Casimir inequalities for the spin-(3/2, ½, 3/2, ½, ½) Heisenberg Lieb ladder

Each cell n ∈ ℤ has spins aₙ, bₙ, cₙ, dₙ and fₙ of lengths 3/2, ½, 3/2, ½ and ½ (ħ = 1), and

H = Σₙ [4 (aₙ·dₙ + dₙ·aₙ₊₁ + cₙ·fₙ + fₙ·cₙ₊₁) + aₙ·bₙ + bₙ·cₙ].

Bound the ground-state energy per cell, e, in exact rationals by adding angular momenta.

Bounds and percentage ranges are rounded outwards (lower ends down, upper ends up), but a fraction's decimal after ≈ is rounded to the nearest. The gap and percentages come from the printed bounds.

Averaged over n, let x = ⟨aₙ·dₙ + cₙ·fₙ + dₙ·aₙ₊₁ + fₙ·cₙ₊₁⟩/4 and y = ⟨aₙ·bₙ + bₙ·cₙ⟩/2, so that e = 16x + 2y. A block here is two groups of spins, with one coupling inside each and one between them. The pairs in a group of total length A add up to [A(A + 1) − Σs(s + 1)]/2, and groups of lengths A ≥ B have a scalar product in [−B(A + 1), AB]. A block's lowest level, averaged over its images under the lattice's symmetries, is a linear inequality on the means, and a linear program combines these.

Single bonds give x ≥ −5/4 and y ≥ −5/4, so e ≥ −20 − 5/2 = −45/2 = −22.5.

Blocks of three spins:
- d₁·(a₁ + a₂) ≥ −½×(3 + 1), so x ≥ −1 (the last optimum had −5/4).
- b₁·(a₁ + c₁) ≥ −½×(3 + 1), so y ≥ −1 (was −5/4).
Then e = 16x + 2y ≥ −16 − 2 = −18. An optimal point is x = −1, y = −1. Such blocks of four, five or six gain nothing in x and y alone.

All two-group blocks of up to six among seven consecutive spins (ordered a₁, b₁, c₁, d₁, f₁, a₂, …), with 13 unknowns, stay at −18.

From above, take products of blocks in which two groups at full length are coupled to their least total spin. The projection theorem gives the moments, and a bond between blocks has their product. Periods of 1 and 2 cells were searched.
- Single spins, repeated every cell: point a₁, c₁ up and b₁, d₁, f₁ down. Then x = −3/4 and y = −3/4, so e ≤ −27/2 = −13.5.
- Pairs, repeated every cell: couple c₁ with f₁ to total spin 1, pointing up, so that ⟨c₁·f₁⟩ = −5/4, ⟨cᶻ₁⟩ = 5/4 and ⟨fᶻ₁⟩ = −1/4; likewise a₂ with d₁, pointing up; point b₁ down. Then x = (−2×5/4 − 2×5/16)/4 = −25/32 and y = −5/8, so e ≤ −55/4 = −13.75.
- Up to five spins, repeated every two cells: couple a₁ + a₂ (spin 3) with d₁ to total spin 5/2, pointing up, so that, for example, ⟨a₁·d₁⟩ = −1, ⟨aᶻ₁⟩ = 10/7 and ⟨dᶻ₁⟩ = −5/14; likewise c₁ + c₂ with f₁, pointing up; point b₁, b₂, d₂, f₂ down. Then x = (−4×1 − 4×5/7)/8 = −6/7 and y = −5/7, so e ≤ −106/7 ≈ −15.1429.

Numerically, weighted clusters of 9 spins certify e ≥ −17.823 (0.3 s for the best cluster tried), and a matrix-product state of bond dimension 32 certifies e ≤ −17.472 (1 s). The gap between the rational bounds −18 and −106/7 is 2.86, about 16% of |e| ≈ 17.472. By the numerical bounds, the rational lower bound's own error is 6 to 19% of that gap.

The matrix-product state has x = −0.9766 and y = −0.9237 (uncertified). Its excess over −18, which includes its own error, is the sum of each inequality's slack times its multiplier:

inequality | slack | multiplier | product
x ≥ −1 | 0.0234 | 16 | 0.3744
y ≥ −1 | 0.0763 | 2 | 0.1526

These products, from the rounded means, add up to 0.5270.